Choosing N-representability conditions beyond P, Q and G: 7 electrons in 6 orbitals of the radical C=C([NH])OO with its C2–N bond stretched to 2.70 Å

The radical C₂H₄NO₂ (SMILES C=C([NH])OO, with its heavy atoms numbered from the left), with its C2–N bond stretched from 1.30 to 2.70 Å. Bond lengths in Å: C1–C2 1.40. We keep 7 electrons in 6 localized ROHF/6-31G* orbitals of the doublet, and freeze the other 32. Filled in the mean field: 1 = sp(N), 2 = σ(C2–N), 3 = π(C1–C2–N). Half filled: 4 = p(C1) − p(N). Empty: 5 = σ*(C2–N), 6 = π*(C1–C2).

H = Σ h_pq E_pq + ½ Σ (pq|rs)(E_pq E_rs − δ_qr E_ps), where E_pq = a_p†a_q + b_p†b_q, and a and b annihilate up and down electrons. Our bounds are for this finite model, defined by these rounded integrals, with h_pq = h_qp, (pq|rs) = (qp|rs) = (rs|pq) and all others zero. Repulsion integrals under 4 were replaced by their mean field. All energies are in millihartree.
h11 = −3228, h22 = −2490, h33 = −2216, h44 = −2349, h55 = −2740, h66 = −1694, h12 = −62, h15 = 94, h25 = 222, h34 = 494, h36 = 161, h46 = 160
(11|11) = 769, (11|22) = 312, (11|33) = 345, (11|44) = 434, (11|55) = 572, (11|66) = 175, (22|22) = 522, (22|33) = 314, (22|44) = 296, (22|55) = 383, (22|66) = 396, (33|33) = 340, (33|44) = 344, (33|55) = 342, (33|66) = 333, (44|44) = 380, (44|55) = 400, (44|66) = 279, (55|55) = 567, (55|66) = 248, (66|66) = 491
(12|12) = 19, (13|13) = 40, (14|14) = 60, (15|15) = 86, (23|23) = 15, (24|24) = 7, (25|25) = 127, (26|26) = 39, (34|34) = 187, (35|35) = 13, (36|36) = 75, (45|45) = 18, (46|46) = 51, (56|56) = 10
(11|12) = −6, (11|15) = 4, (11|25) = −149, (11|34) = −229, (11|36) = −9, (11|46) = −30, (22|12) = 13, (22|15) = −32, (22|25) = 99, (22|34) = 7, (22|36) = −81, (22|46) = −54, (33|15) = −12, (33|25) = −6, (33|34) = −12, (33|36) = 4, (33|46) = 5, (44|15) = −8, (44|25) = −52, (44|34) = −83, (44|36) = 9, (55|12) = 5, (55|15) = −18, (55|25) = −94, (55|34) = −159, (55|36) = −29, (55|46) = −37, (66|12) = 4, (66|15) = −20, (66|25) = 111, (66|34) = 127, (66|36) = −37, (66|46) = −10
(12|15) = −39, (13|14) = −49, (15|25) = −6, (15|34) = −5, (15|36) = 5, (23|24) = 4, (23|26) = −21, (23|45) = 10, (23|56) = −10, (24|26) = −12, (24|35) = 9, (24|45) = −5, (24|56) = −5, (25|34) = 103, (25|36) = −36, (25|46) = −15, (26|35) = −8, (26|45) = −6, (26|56) = 19, (34|36) = 14, (34|46) = 33, (35|45) = −12, (36|46) = 59, (45|56) = −4

How cheaply can we bound the energy E of the lowest doublet to within 0.5? The variational 2-RDM (two-electron reduced density matrix) lower bound, or bootstrap, is a semidefinite program. Its unknowns are the one- and two-body moments (expectation values), and it minimizes ⟨H⟩ under conditions that the true state meets. The moments that it finds, the minimizer, need not be those of any state. They can be taken real, and averaged over spin rotations and the changes of orbitals' signs that leave H unchanged. For an open shell, averaging over rotations makes the program smaller but the bound weaker. We start with the sum rules ⟨N⟩ = 7, ⟨E_pq N⟩ = 7⟨E_pq⟩ and ⟨S²⟩ = ¾, and with ⟨O†O⟩ ≥ 0 for every O that removes two electrons (the P condition), adds two (Q) or moves one (G). At each step we try further conditions, going on to larger ones, up to a limit, if none gains much. We shortlist them by their results, and from that list keep the cheapest that meets the target, or else the cheapest that gains at least half as much as the best.

For orbital 1, say, n1 = E11, m1 = 2 − n1, q1 = n1 − 1, S1 is its spin, and z1, s1 and d1 project on zero, single and double occupation. A configuration lists the number of electrons in each orbital. The upper bound comes from a trial state, here the lowest doublet eigenvector, at −11106.90. Its main configurations, with their weights rounded down, are 222100 44.8%, 221200 14.1%, 212110 13.8%, 211210 8.8%, 202120 4.6%, 211111 3.2%. Numbers are computed in floating point unless they are called proved. Proved bounds are rounded outwards. Unproved energies and gains can be off by 1 in their last digit, as we round them so that they add up. Working uses the printed numbers, an expectation value given without working uses the unrounded moments, and a 0 may be a small number rounded.

Step 1. P, Q and G give −11123.70, which leaves a gap of 16.80. We show a few of the moments, rounded, in units of 10⁻³. We mostly pick ones that differ a lot from the trial state's, or that a test below depends on.
moment | meaning | trial state | minimizer
d5 | σ*(C2–N) doubly occupied | 84 | 89
m2 | holes in σ(C2–N) | 437 | 370
q4 | excess electrons in orbital 4 | 239 | 156
s4 | orbital 4 singly occupied | 718 | 805
m1n5 | holes in sp(N) times electrons in σ*(C2–N) | 16 | 21
E52E43 | electrons from σ(C2–N) to σ*(C2–N) and from π(C1–C2–N) to orbital 4 | −178 | −245
E52E63 | electrons from σ(C2–N) to σ*(C2–N) and from π(C1–C2–N) to π*(C1–C2) | 123 | 211
Against the trial state, the minimizer changes the terms of H that move no electrons by −20.3. Among the others, it saves most on moving two electrons from σ(C2–N) and π(C1–C2–N) to orbital 4 and σ*(C2–N) (−13.6), then two electrons from σ(C2–N) and π(C1–C2–N) to σ*(C2–N) and π*(C1–C2) (−6.7), then an electron from π(C1–C2–N) to orbital 4 (−5.3).

Erdahl's T1 condition is ⟨O†O + OO†⟩ ≥ 0 for any sum O of products of three annihilators. The three-body terms cancel. T2 is like T1, but for products of a creator followed by two annihilators. The negative eigenvalues of the whole T1 matrix, over spin orbitals, add up to −630 in those units, with most weight on products of the orbitals 246 (16%), 236 (16%), 256 (10%) and 255 (8%). Those of T2 add up to −2386, led by 2†25 (9%), 2†24 (6%), 2†23 (5%) and 5†36 (5%).

To find the numbered tests, we scan thousands of simple inequalities at the minimizer, and pick a few that it breaks, favouring short ones with a large estimated gain. For contrast, we sometimes add one that it meets.

(1) An odd number of electrons in sp(N) and σ(C2–N) leaves a net spin. With Y = m1 + m2 − 2 n5 + 1 and T = S1 + S2, Y + 2Tz is odd, so its square is at least 1, and averaging over rotations gives 3Y² + 4T² ≥ 3.
⟨Y²⟩ = ⟨1 + 3 m1 + 3 m2 + 2 z1 + 2 z2 + 8 d5 + 2 m1m2 − 4 m1n5 − 4 m2n5⟩ = 1000 + 3(11) + 3(370) + 2(4) + 2(97) + 8(89) + 2(6) − 4(21) − 4(577) = 677
⟨T²⟩ = ⟨¾ s1 + ¾ s2 + 2 S1·S2⟩ = ¾(3) + ¾(176) + 2(−3) ≈ 128
⟨3Y² + 4T² − 3⟩ = 3(677) + 4(128) − 3000 = −457, which is impossible. The trial state gives 10.8.

(2) X = n5 − m2, the electrons in σ(C2–N) and σ*(C2–N) less 2, takes integer values, so X² ≥ X.
⟨X⟩ = ⟨n5 − m2⟩ = 441 − 370 = 71
⟨X²⟩ = ⟨m2 + n5 + 2 z2 + 2 d5 − 2 m2n5⟩ = 370 + 441 + 2(97) + 2(89) − 2(577) = 29
⟨½X(X − 1)⟩ = ½(29) − ½(71) = −21, which is impossible. The trial state gives 2.2.

T2′ extends T2 by letting each of its two squares add its own single annihilators, on any of the same orbitals, to O. Braces limit O to some orbitals. Three sets in braces give the orbitals for each of O's three factors. Doublet or quartet limits O to that spin. We can ask that a few orbitals have a positive reduced density matrix, with only the electron numbers and spins that the other orbitals can complete. Its higher moments are new unknowns, shared with any other condition on those orbitals.
A condition's cost is its number of Lagrange multipliers: one for an equation or inequality, and r(r + 1)/2 for each spin block with r rows, which makes 2034 for P, Q and G. Its least eigenvalue is that of its matrix at the current minimizer, in the moments' units, with a row for each distinct product of operators. Its gain is the rise in the bound when we add it and solve again. A density matrix has a row for each allowed state. Higher moments are chosen to make the least eigenvalue as large as possible, even where kept conditions share them.
To search for good orbitals for a type of condition, we estimate the gains of many choices, solve with up to three of the most promising, and list the best. Other candidates may just take the orbitals of a numbered test. In all we solve with 13 conditions, and list 7.
condition | cost | least eigenvalue | gain
(1) alone | 1 | – | 0.56
density matrix of {2,5} | 15 | −3.6 | 0.60
T1 on {3,4,5} | 37 | −22 | 0.93
quartet T1 on {2,3,4,5,6} | 55 | −30 | 2.97
quartet T2 on {5,6}†{2,4,6}{3,4,6} | 78 | −16 | 1.37
density matrix of {1,2,5} | 104 | −1.3 | 0.92
T2′ on {3,4}†{2}{2,5} | 108 | −27 | 1.20
We keep quartet T1 on {2,3,4,5,6}, and the gap falls to 13.83.

Step 2.
moment | meaning | trial state | minimizer
q4 | excess electrons in orbital 4 | 239 | 166
m3n6 | holes in π(C1–C2–N) times electrons in π*(C1–C2) | 198 | 232
S2·S6 | spin correlation of σ(C2–N) and π*(C1–C2) | 6 | 22
S3·S5 | spin correlation of π(C1–C2–N) and σ*(C2–N) | 29 | 52
E52E43 | electrons from σ(C2–N) to σ*(C2–N) and from π(C1–C2–N) to orbital 4 | −178 | −233

The negative eigenvalues of T1 add up to −383, led by 256 (13%), 245 (11%), 236 (11%) and 255 (9%). Those of T2 add up to −1774, led by 2†25 (10%), 2†24 (7%), 2†23 (5%) and 3†25 (5%).

(3) X = m3 − q4 − n6, or 3 less the electrons in π(C1–C2–N), orbital 4 and π*(C1–C2), takes integer values, so X² ≥ X.
⟨X⟩ = ⟨m3 − q4 − n6⟩ = 380 − 166 − 155 = 59
⟨X²⟩ = ⟨1 + m3 + n6 + 2 z3 − s4 + 2 d6 − 2 m3q4 − 2 m3n6 + 2 q4n6⟩ = 1000 + 380 + 155 + 2(47) − 753 + 2(54) − 2(223) − 2(232) + 2(−30) = 14
⟨½X(X − 1)⟩ = ½(14) − ½(59) = −22.5, which is impossible. The trial state gives 0.7.

(4) The spin of σ(C2–N) can couple to π*(C1–C2) only while that holds one electron, and S2·S6 is −¾ in a singlet and ¼ in a triplet. So S2·S6 ≤ ¼ s6.
⟨¼ s6 − S2·S6⟩ = ¼(47) − 22 = −10.25, which is impossible. The trial state gives 9.4. Mixing in 10.25/19.65 ≈ 52% of the trial state would repair it, so alone it can close at most that much of the gap.

We solve with 13 conditions, and list 7.
condition | cost | least eigenvalue | gain
(4) alone | 1 | – | 0.83
(4) for every choice of orbitals | 30 | – | 0.83
T1 on {3,4,6} | 37 | −13 | 1.87
quartet T2 on {2,4}†{2,4,5}{3,4,5} | 78 | −26 | 0.90
T2 on {3,4,6}†{2}{5,6} | 99 | −33 | 1.59
T1 on {5}{2,5}{1,3,4,5,6} | 101 | −31 | 2.64
density matrix of {3,4,6} | 104 | −0.98 | 2.19
We keep T1 on {3,4,6}, and the gap falls to 11.96.

Step 3. The unit is now 10⁻⁴.
moment | meaning | trial state | minimizer
m2 | holes in σ(C2–N) | 4374 | 4040
q4 | excess electrons in orbital 4 | 2394 | 1956
S2·S6 | spin correlation of σ(C2–N) and π*(C1–C2) | 64 | 220
E52E43 | electrons from σ(C2–N) to σ*(C2–N) and from π(C1–C2–N) to orbital 4 | −1775 | −2267
E53E45 | electrons from π(C1–C2–N) to σ*(C2–N) and from σ*(C2–N) to orbital 4 | −263 | 126

The negative eigenvalues of T1 add up to −3236, led by 245 (17%), 236 (13%), 235 (10%) and 256 (10%). Those of T2 add up to −17107, led by 2†25 (8%), 5†25 (7%), 2†24 (5%) and 5†45 (5%).

(5) This tests the amplitude for moving an electron from π(C1–C2–N) to orbital 4 with the T2 operators u = E35a2 and v = E45a2, writing (u,v) for ⟨u†v + vu†⟩.
(u,u) = ⟨m2 − ½ m2m3 − ½ m2n5 + ½ m3n5 − 2 S3·S5⟩ = 4040 − ½(2348) − ½(6057) + ½(2604) − 2(403) = 333.5
(v,v) = ⟨½ m2 + ½ n5 + ½ m2q4 − ½ m2n5 − ½ q4n5 − 2 S4·S5⟩ = ½(4040) + ½(4408) + ½(973) − ½(6057) − ½(1043) − 2(445) = 270.5
(u,v) = ⟨½ E43m2 + E53E45⟩ = ½(1534) + 126 = 893
For O = u − v, (O,O) = 333.5 + 270.5 − 2(893) = −1182, which is impossible. The trial state gives 207. So alone it can close at most 1182/1389 ≈ 85% of the gap.

(6) W = S4·S6 − 3 S2·S6 vanishes unless π*(C1–C2) has an unpaired electron. If only orbital 4 has one too, W ≥ −¾, and if only 2 has, W ≥ −¾. If both have, W is −½ in the quartet and ½ ± ½√13 in the doublets. So, rounding down, W ≥ −(11/8) s6.
⟨(11/8) s6 + S4·S6 − 3 S2·S6⟩ = (11/8)(474) + (−226) − 3(220) ≈ −234, which is impossible. The trial state gives 432.

(7) Let T = S1 + S2 + S5, the spin of sp(N), σ(C2–N) and σ*(C2–N), and X = s2 − s1 − s5. If just 2 is singly occupied, X = 1 and a spin is left over, so T² ≥ ¾. Otherwise X ≤ 0. So T² ≥ ¾X.
⟨T² − ¾X⟩ = ⟨(3/2) s1 + (3/2) s5 + 2 S1·S2 + 2 S1·S5 + 2 S2·S5⟩ = (3/2)(43) + (3/2)(2339) + 2(−34) + 2(−1) + 2(−1465) = 573, so it holds. The trial state gives 1538.

We solve with 26 conditions, and list 12. From a long list like this one we also drop some at random, but never the best of all.
condition | cost | least eigenvalue | gain
(5) alone | 1 | – | 1.02
T2′ on {6}†{2}{6} | 22 | −76 | 0.19
quartet T1 on {1,2,3,4,5} | 55 | 35 | 0.00
T1 on {6}{2,5}{3,4,6} | 65 | −220 | 2.62
T2 on {3,4,6}†{2}{5,6} | 99 | −322 | 1.66
T1 on {5}{2,5}{1,3,4,5,6} | 101 | −328 | 2.19
density matrix of {2,4,6} | 104 | −15 | 0.97
density matrices of {2,4,6} and {2,5,6} | 208 | −19 | 1.98
T2′ on {3,4,6}†{6}{2,5} | 274 | −235 | 1.66
T1 on {2,5}{3,5,6}{2,4,5,6} | 423 | −338 | 5.95
T2′ on {5,6}†{2,5}{3,4,6} | 673 | −441 | 2.65
T2 on {3,4,6}†{2,5}{4,5,6} | 681 | −355 | 3.73
We keep T1 on {2,5}{3,5,6}{2,4,5,6}, and the gap falls to 6.01.

Step 4.
moment | meaning | trial state | minimizer
m2 | holes in σ(C2–N) | 4374 | 4057
q4 | excess electrons in orbital 4 | 2394 | 1888
s4 | orbital 4 singly occupied | 7184 | 7641
S2·S3 | spin correlation of σ(C2–N) and π(C1–C2–N) | −582 | −728
E52E43 | electrons from σ(C2–N) to σ*(C2–N) and from π(C1–C2–N) to orbital 4 | −1775 | −2216
Against the trial state, the minimizer changes the terms of H that move no electrons by −5.2. Among the others, it saves most on moving two electrons from σ(C2–N) and π(C1–C2–N) to orbital 4 and σ*(C2–N) (−9.1), then an electron from σ(C2–N) to σ*(C2–N) (−4.3), then two electrons from σ(C2–N) and π(C1–C2–N) to σ*(C2–N) and π*(C1–C2) (−2.8).

The negative eigenvalues of T1 add up to −1545, led by 255 (10%), 245 (9%), 244 (6%) and 256 (6%). Those of T2 add up to −8439, led by 2†25 (15%), 2†24 (8%), 5†25 (5%) and 2†23 (5%).

(8) While σ(C2–N) holds one electron, the other orbitals have spin 0 or 1, to make ½ in all. Then S2·S = ½(S² + S2² − (S − S2)²) is ¾ or −¼. So S2·S ≥ −¼ s2.
⟨S2·S⟩ = ⟨¾ s2 + S1·S2 + S2·S3 + S2·S4 + S2·S5 + S2·S6⟩ = ¾(2433) + (−35) + (−728) + (−944) + (−1398) + 75 ≈ −1205
⟨¼ s2 + S2·S⟩ = ¼(2433) + (−1205) ≈ −597, which is impossible. The trial state gives 74.

We solve with 22 conditions, and list 12.
condition | cost | least eigenvalue | gain
(8) alone | 1 | – | 0.94
(8) for every choice of orbitals | 6 | – | 0.95
T1 on {2,3,4,5} | 220 | −109 | 0.30
density matrices of {1,2,5}, {3,4,5} and {3,4,6} | 312 | −8.2 | 0.71
quartet T2 on {2,3,4}†{1,3,4,5}{2,3,4,5} | 465 | −203 | 0.88
T2 on {2,5}†{3,4}{2,3,4,5,6} | 633 | −155 | 0.90
T2′ on {2,5}†{2,5}{3,4,6} | 673 | −205 | 0.75
T2 on {3,4,6}†{2,5}{4,5,6} | 681 | −29 | 0.08
density matrix of {2,3,4,5} | 846 | −6.2 | 2.12
T1 on {2,3,4,5,6} | 875 | −150 | 1.51
quartet T2 on {2,3,4,5,6} | 1275 | −253 | 1.20
T2′ on {2,3,4,5}†{2,5}{3,4,5} | 1588 | −217 | 1.34
The last addition has cut the gain of T2 on {3,4,6}†{2,5}{4,5,6} from 3.73 to 0.08. We keep the density matrix of {2,3,4,5}, and the gap falls to 3.89.

Step 5.
moment | meaning | trial state | minimizer
q4 | excess electrons in orbital 4 | 2394 | 2157
s4 | orbital 4 singly occupied | 7184 | 7424
S4·S6 | spin correlation of orbital 4 and π*(C1–C2) | −247 | −295
E52E43 | electrons from σ(C2–N) to σ*(C2–N) and from π(C1–C2–N) to orbital 4 | −1775 | −1946
E52E63 | electrons from σ(C2–N) to σ*(C2–N) and from π(C1–C2–N) to π*(C1–C2) | 1232 | 1719

The negative eigenvalues of T1 add up to −753, led by 346 (12%), 236 (11%), 245 (9%) and 255 (6%). Those of T2 add up to −3010, led by 4†25 (4%), 6†36 (4%), 6†56 (3%) and 6†46 (3%).

We solve with 13 conditions, and list 8.
condition | cost | least eigenvalue | gain
T1 on {2,3,6}{3,4,6}{3,4,5,6} | 551 | −65 | 0.82
T1 on {2,3,4,5,6} | 875 | −90 | 0.96
T2 on {1,2,5}†{3,4,6}{1,3,4,6} | 1206 | −66 | 0.30
T2′ on {1,2,5}†{3,4}{1,3,4,6} | 1296 | −67 | 0.24
density matrices of {1,2,3,5} and {1,2,5,6} | 1692 | −0.79 | 0.49
quartet T2 on {1,2,3,5}†{1,3,4,5,6}{2,3,4,5,6} | 1830 | −21 | 0.19
all of T1 | 2695 | −110 | 1.26
T2 on {2,3,4,5}†{3,4,5}{2,3,4,5,6} | 4236 | −72 | 0.21
We keep T1 on {2,3,6}{3,4,6}{3,4,5,6}, and the gap falls to 3.07.

Step 6.
moment | meaning | trial state | minimizer
q4 | excess electrons in orbital 4 | 2394 | 2234
s4 | orbital 4 singly occupied | 7184 | 7357
S5·S6 | spin correlation of σ*(C2–N) and π*(C1–C2) | −233 | −301
E51² | a pair from sp(N) to σ*(C2–N) | −620 | −901
E52E63 | electrons from σ(C2–N) to σ*(C2–N) and from π(C1–C2–N) to π*(C1–C2) | 1232 | 1556

The negative eigenvalues of T1 add up to −386, led by 346 (11%), 245 (10%), 155 (8%) and 235 (7%). Those of T2 add up to −1864, led by 1†13 (5%), 1†14 (5%), 1†16 (5%) and 3†16 (4%).

We solve with 13 conditions, and list 10.
condition | cost | least eigenvalue | gain
density matrices of {1,2,3}, {1,2,4}, {1,2,5} and {1,2,6} | 416 | −1.5 | 0.19
quartet T2 on {1,2,5}†{1,3,4,5,6}{2,3,4,5,6} | 1035 | −23 | 0.17
density matrices of {1,2,3,5} and {1,2,4,5} | 1692 | −0.70 | 0.65
all of T1 | 2695 | −56 | 0.44
T2 on {1,2,5,6}†{1,2,5}{1,3,4,5} | 3906 | −20 | 0.24
T2′ on {1,2,3,5}†{1,3,5}{2,3,4,5} | 4761 | −21 | 0.26
T2 on {1,2,3,5,6}†{1,2,3,5}{1,2,3,4,5} | 8535 | −21 | 0.29
T2′ on {2,3,4,5,6}†{2,3,5,6}{2,3,4,5,6} | 9790 | −142 | 0.87
T2′ on {1,2,3,4,5} | 10455 | −55 | 0.60
all of T2′ | 30201 | −170 | 2.28
We keep all of T2′, and the gap falls to 0.79.

We stop here, as the conditions have grown too costly.

These six additions cost 32113, and fall short of the target. Leaving out each addition in turn would lose 0.00, 0.00, 0.00, 0.02, 0.04 and 2.28. For comparison, P, Q and G would leave 3.77 with all of T1 at a cost of 2695, or 0.95 with all of T2′ at a cost of 30201.

For the member of the multiplet with Sz = S, which S₊ annihilates, instead of the average over rotations, P, Q and G alone would cost 5772 and leave an energy gap of 8.44.

For the conditions that we kept, the Lagrange multipliers write H as a constant plus terms with nonnegative expectation values (a sum-of-squares certificate, too long to print). Rounding them and the trial state, checking in exact arithmetic and rounding the result outwards proves −11107.70 ≤ E ≤ −11106.90.
Evaluating the certificate in the trial state shows where the remaining gap is, rounded so as to add up: 0.05 in P, 0.03 in Q, 0.10 in G, 0.04 in the density matrix of {2,3,4,5}, 0.05 in T1 on {2,3,6}{3,4,6}{3,4,5,6} and 0.52 in all of T2′. The other conditions have under 0.01 each.